⁷²Ni in the p3/2–f5/2–p1/2–g9/2 shell model with a surface delta force

⁷²Ni is modelled as 16 neutrons outside an inert ⁵⁶Ni core, in the finite basis of the orbits 1p3/2, 0f5/2, 1p1/2 and 0g9/2 at ε = 0, 0.8, 1.1 and 3.5 MeV. They interact only through the surface delta force −4πA δ(Ω₁₂), with all radial integrals set to 1 and A = 0.4 MeV. Bound the ground-state energy E, the lowest of 6,161 levels.

Bounds are rounded outwards (lower ones down, upper ones up). Gaps come from the printed numbers.

Some diagonal elements of the interaction V, in MeV:
f5/2–f5/2, J = 0, 2, 4: −1.20, −0.27, −0.11
f5/2–p1/2, J = 2, 3: −0.48, 0
f5/2–g9/2, J = 2…7: 0, −0.10, 0, −0.22, 0, −0.59
p1/2–p1/2, J = 0: −0.40
p1/2–g9/2, J = 4, 5: 0, −0.36
g9/2–g9/2, J = 0, 2, 4, 6, 8: −2.00, −0.48, −0.25, −0.15, −0.08
Between J = 0 pairs in p3/2, f5/2, p1/2, g9/2, V ≈ [−0.80, −0.98, −0.57, −1.26; −0.98, −1.20, −0.69, −1.55; −0.57, −0.69, −0.40, −0.89; −1.26, −1.55, −0.89, −2.00].

Average over all determinants of (p3/2)⁴ (f5/2)⁶ (p1/2)² (g9/2)⁴. Pair counts times means of the unrounded V are 6·(−0.267) for p3/2–p3/2, 24·(−0.200) for p3/2–f5/2, 8·(−0.200) for p3/2–p1/2, 16·(−0.200) for p3/2–g9/2, 15·(−0.240) for f5/2–f5/2, 12·(−0.200) for f5/2–p1/2, 24·(−0.200) for f5/2–g9/2, 1·(−0.400) for p1/2–p1/2, 8·(−0.200) for p1/2–g9/2 and 6·(−0.222) for g9/2–g9/2. With Σε = 21, this centroid gives E ≤ −4.33.

H is the sum over 120 pairs of V + (ε₁ + ε₂)/15, whose lowest eigenvalues are at least −4.155 (J = 0⁺), −1.684 (J = 2⁺), −0.671 (J = 4⁺), −0.627 (J = 3⁻), −0.552 (J = 5⁻) and −0.301 (J = 7⁻). So E ≥ 120·(−4.155) ≥ −498.60. By Yang's bound one pair state holds at most 16·8/(2·22) = 32/11 pairs, so filling the multiplets gives E ≥ (32/11)·(−4.155) + (160/11)·(−1.684) + (288/11)·(−0.671) + (224/11)·(−0.627) + 32·(−0.552) + 24·(−0.301) ≥ −91.81.

Minimizing ⟨H⟩ over two-body density matrices that obey necessary conditions gives a lower bound. Coupled to good angular momentum, the matrix has 65 entries. D, Q and G require ⟨O†O⟩ ≥ 0 for O = aa, a†a† and a†a, and T1 and T2 require ⟨O†O + OO†⟩ ≥ 0 for a†a†a† and a†a†a, in blocks labelled by the rank and parity of O. Where a row's optimum clearly violates a block not yet imposed, one is named.
conditions | blocks, largest size | E ≥ | gap | violated eigenvalue | time
D | 13, 6 | −498.522 | 10539% | G(1⁺): −11 | 30 ms
DQ | 26, 6 | −58.648 | 1069% | G(1⁺): −1.4 | 40 ms
DG | 29, 9 | −9.954 | 21% | Q(0⁺): −0.41 | 90 ms
DQG | 42, 9 | −9.146 | 3.7% | T2(3/2⁺): −0.30 | 0.1 s
+T1 | 63, 16 | −9.145 | 3.7% | T2(3/2⁺): −0.088 | 0.2 s
+T2 | 88, 50 | −9.017 | 0.90% | – | 0.9 s
From above, Hartree–Fock (0.2 s) gives −5.103, seniority 0 (15 states, 10 ms) gives −8.937 and diagonalization in the better parity sector (3,103 states, 0.3 s) gives −8.975. So −9.017 ≤ E ≤ −8.975 MeV, with the lower bound from the +T2 row, whose own certificate isn't printed. Gaps to that upper bound are shares of 4.645 MeV, the trial state's gain below the centroid.

In the trial state, the DQG certificate's squares make up its gap of 0.171 MeV (Q 69%, G 30%, D 1%). Of its 16 G blocks, these matter most. Listed, from unrounded values, are the lowest eigenvalue at the DQ optimum, the MeV lost if the block is dropped, its squares' value in the trial state, and the main transitions in its leading square.
block | eigenvalue | loss | value | transitions
(1⁺) | −1.40 | 0.58 | 0.004 | 33% f5/2→p3/2, 21% p3/2→f5/2, 15% p3/2→p3/2
(3⁺) | −1.40 | 0.23 | 0.01 | 25% f5/2→f5/2, 21% p1/2→f5/2, 18% f5/2→p1/2
(2⁻) | −1.09 | 0.074 | 0.01 | 90% g9/2→f5/2, 10% f5/2→g9/2
(3⁻) | −1.09 | 0.072 | 0.01 | 59% g9/2→p3/2, 33% g9/2→f5/2, 5% p3/2→g9/2
(5⁻) | −1.12 | 0.068 | 0.01 | 42% g9/2→p1/2, 38% g9/2→f5/2, 9% g9/2→p3/2
(4⁻) | −1.12 | 0.033 | 0.01 | 42% g9/2→p1/2, 30% g9/2→p3/2, 18% g9/2→f5/2
(2⁺) | −0.88 | 0.019 | 0.002 | 34% f5/2→p3/2, 23% p3/2→f5/2, 18% p1/2→p3/2

The orbits' occupations (uncertified), and the number of pairs in the fullest J = 0 state, with I the total spin:
optimum | p3/2 | f5/2 | p1/2 | g9/2 | pairs | ⟨I²⟩
DQ | 3.25 | 4.72 | 1.55 | 6.49 | 15.42 | −405.3
DQG | 3.82 | 5.61 | 1.85 | 4.72 | 2.21 | 0.0
+T1 | 3.82 | 5.61 | 1.85 | 4.72 | 2.21 | 0.01
+T2 | 3.83 | 5.62 | 1.85 | 4.70 | 2.19 | 0.2
Hartree–Fock | 4.00 | 6.00 | 2.00 | 4.00 | 1.00 | 16.0
seniority 0 | 3.82 | 5.60 | 1.84 | 4.73 | 2.24 | 0
diagonalization | 3.83 | 5.61 | 1.85 | 4.71 | 2.22 | 0

With ⟨H⟩ ≤ −8.97 added, the last rung proves that the lowest state has, on average, 3.73 to 3.91 nucleons in p3/2, 5.46 to 5.76 in f5/2, 1.75 to 1.93 in p1/2 and 4.51 to 4.91 in g9/2. So f5/2 holds at least 0.24 fewer than the 6 of simple filling.